Stability against breakup of p p μ⁻ e⁻

Four point charges move in continuous three-dimensional space, with H = Σ pᵢ²/2mᵢ + Σᵢ<ⱼ qᵢqⱼ/rᵢⱼ and ħ = 1. Particles 1 to 4 are p, p, μ⁻, e⁻, with charges +1, +1, −1, −1 and masses 1836.15, 1836.15, 206.77, 1 in electron masses, so that energies are in hartree. Only Coulomb forces act, and nothing decays. E is the bottom of the spectrum, at zero total momentum, with identical particles symmetric in space. Labels such as 13 name groups of particles. Is there a bound state, and by how much?

All bounds are rounded outwards (lower ones down, upper ones up), with T and the required −V rounded up. Percentages come from the printed numbers and, except the first trial function's, are rounded down.

By the HVZ theorem the continuum starts at the lowest breakup into two fragments. A trial energy proves binding only against lower bounds on those. A fragment with no attraction counts as 0, and a pair with attraction −g/r and ν = 1/mᵢ + 1/mⱼ has −g²/(2ν). Triples are bounded below by a verified local energy (Barta) or by their pairs. Upper bounds come from Gaussians or from their own breakups. Rounded outwards:
13 (p μ⁻), 23: g = 1, ν = 1/1836.15 + 1/206.77, energy [−92.922, −92.921]
14 (p e⁻), 24: g = 1, ν = 1/1836.15 + 1, energy [−0.500, −0.499]
123 (p p μ⁻): [−102.541, −102.224], at least 10% below its pair 13
124 (p p e⁻): [−0.599, −0.596], at least 19% below its pair 14
134 (p μ⁻ e⁻), 234: [−93.078, −92.921], not shown to be below its pair 13

The breakups, up to symmetry, are:
fragments | their charges | energy
123 + 4 | +1, −1 | [−102.541, −102.224]
13 + 24 | 0, 0 | [−93.422, −93.420]
134 + 2 | −1, +1 | [−93.078, −92.921]
124 + 3 | +1, −1 | [−0.599, −0.596]
12 + 34 | +2, −2 | 0
The lowest is 123 + 4. If the lowest breakup has oppositely charged fragments, their 1/r tail binds them. So it's enough to get below the breakups whose fragments aren't oppositely charged, which lie at or above −93.422 (13 + 24). The fragments 123 + 4 already do, so the system is bound whatever a trial function gives.

A first trial function is exp(−Σ aᵢⱼrᵢⱼ²), with a₁₃ = a₂₃ = 4100, a₁₄ = a₂₄ = 0.14 and the rest zero. Its kinetic energy is (3/2)Σaν ≈ (3/2)(2 × 4100 × 0.005381 + 2 × 0.14 × 1.001) ≈ 66.6. Each ⟨1/r⟩ is √(8/(πΩ)), where Ω is the pair's resistance in a network of conductances aᵢⱼ: Ω₁₂ = 4.878×10⁻⁴, Ω₁₃ = Ω₂₃ = 2.439×10⁻⁴, Ω₁₄ = Ω₂₄ = 3.572, Ω₃₄ = 3.572. The potential energy is 72.25 − 2 × 102.2 − 2 × 0.8443 + 0.8443 ≈ −133.0. The total, about −66.4, is 35% short of −102.541.

Sums of such Gaussians, symmetrized and with every aᵢⱼ locally optimized as a random search adds terms, under a growing cap on their widths, give in ball arithmetic the upper bounds U. Margins are relative, and rounded down.
Gaussians | U | margin below −102.541 | below −102.224 (no proof) | seconds
1 | −84.3 | −17.8% | −17.6% | 0.05
3 | −99.5 | −2.97% | −2.67% | 0.2
8 | −102.4 | −0.138% | 0.172% | 0.7
20 | −102.675 | 0.130% | 0.441% | 2.2
60 | −102.722 | 0.176% | 0.487% | 5.6
200 | −102.724 | 0.178% | 0.489% | 24

U first passes −102.541 with 20 Gaussians. The system is bound, by at least 0.183. A separate splitting of H into triples gives E ≥ −108.29, so the binding energy is at most 6.07.

In the last trial state (⟨1/r⟩ is rounded so as to raise the energy, and ⟨r⟩ is uncertified):
pairs | qᵢqⱼ | ⟨1/r⟩ | ⟨r⟩ | ⟨r⟩ of the pair alone
12 | +1 | 72.749 | 0.0160 | –
13, 23 | −1 | 138.59 | 0.0115 | 0.00807
14, 24 | −1 | 0.99964 | 1.50 | 1.50
34 | +1 | 0.99960 | 1.50 | –
Its potential energy is thus V ≤ −205.43, and its kinetic energy is found to be T ≤ 12261/m₁ + 12261/m₂ + 18376/m₃ + 0.49971/m₄. For other masses the same state, best dilated, gives E ≤ −V²/(4T). That proves binding if it's below each breakup whose fragments don't have opposite charges, since a 1/r tail binds any that do. For example:
change | T | E ≤ | those breakups ≥ | verdict
m₁ × 0.5 | 109.41 | −96.42 | −93.43 (14 + 23) | bound
m₁ × 0.9 | 103.47 | −101.96 | −93.43 (14 + 23) | bound
m₁ × 1.1 | 102.12 | −103.31 | −94.29 (13 + 24) | bound
m₁ × 2 | 99.388 | −106.15 | −98.38 (13 + 24) | bound
m₃ × 0.5 | 191.60 | −55.06 | −49.44 (13 + 24) | bound
m₃ × 0.9 | 112.61 | −93.68 | −84.99 (13 + 24) | bound
m₃ × 1.1 | 94.648 | −111.46 | −101.69 (13 + 24) | bound
m₃ × 2 | 58.291 | −180.99 | −169.27 (13 + 24) | bound
m₁ and m₂ × 0.5 | 116.09 | −90.88 | −84.89 (13 + 24) | bound
m₁ and m₂ × 0.9 | 104.22 | −101.23 | −92.39 (13 + 24) | bound
m₁ and m₂ × 1.1 | 101.52 | −103.92 | −94.29 (13 + 24) | bound
m₁ and m₂ × 2 | 96.049 | −109.84 | −98.38 (13 + 24) | bound
At the original masses it's enough that −V ≥ 205.28 > √(4 × 102.73 × 102.541). The repulsions add up to at most 73.75 and can only raise thresholds, so they could all be 0.20% stronger.